Ground state of 5 logarithmic charges on the interval (0, 1) beside 2 fixed charges

5 classical unit charges move on the interval (0, 1), with the pair energy −ln|x − x′|. Each also has the energy U(x) = −ln|x| − 5 ln|x − 1|, from a charge 1 fixed at 0 and a charge 5 fixed at 1. Find the lowest energy E₀, and how close small clusters come to it from below.

Bounds are rounded outwards (lower ones down, upper ones up). Gaps come from the printed bounds.

With the order fixed, every term is convex, so the energy lies above its tangent plane and a stationary point is that sector's minimum. Following Stieltjes, let y = Π(x − x_i). The force on x_i from the other mobile charges is y″/(2y′), and must equal U′ = −1/x − 5/(x − 1). So (x² − x)y″ + (12x − 2)y′ vanishes at all 5 zeros of y, and is a multiple of y. The leading power fixes the factor as 80.

The operator acts as x ↦ 12x − 2, x² ↦ 26x² − 6x, x³ ↦ 42x³ − 12x², x⁴ ↦ 60x⁴ − 20x³, x⁵ ↦ 80x⁵ − 30x⁴. Matching powers from the top, each coefficient is the one before times −3/2, −10/19, −2/9, −3/34, −1/40, so y is proportional to the shifted Jacobi polynomial 7752x⁵ − 11628x⁴ + 6120x³ − 1360x² + 120x − 3, with zeros at 0.04, 0.132, 0.267, 0.435, 0.626.

The energy needs only symmetric functions. The discriminant Π(x_i − x_j)² is 2⁻¹²·3⁻²·7⁴·11·13³·17⁻⁵·19⁻⁷, while |y(0)| = 2⁻³·17⁻¹·19⁻¹ and |y(1)| = 2⁻³·3⁻¹·7·11·13·17⁻¹·19⁻¹. So
E₀ = 24 ln 2 + 6 ln 3 − 7 ln 7 − 5.5 ln 11 − 6.5 ln 13 + 8.5 ln 17 + 9.5 ln 19,
which lies between 31.799723 and 31.799724.

Cluster bounds, for comparison. Averaging over all subsets of m charges, E is 20/(m(m − 1)) times the mean energy of a subset in the weaker field tU, with t = (m − 1)/4. The same equation gives a subset's minimum. The last column is the gap per pair, relative to the unit coupling.
m | t | polynomial | best positions | minimum | factor | lower bound | gap
2 | 1/4 | 80x² − 48x + 3 | 0.071, 0.529 | 2.63453 | 10 | 26.345 | 55%
3 | 1/2 | 120x³ − 108x² + 24x − 1 | 0.054, 0.266, 0.58 | 8.82651 | 10/3 | 29.421 | 24%
4 | 3/4 | 8320x⁴ − 9984x³ + 3744x² − 480x + 15 | 0.046, 0.175, 0.371, 0.608 | 18.53624 | 5/3 | 30.893 | 9.1%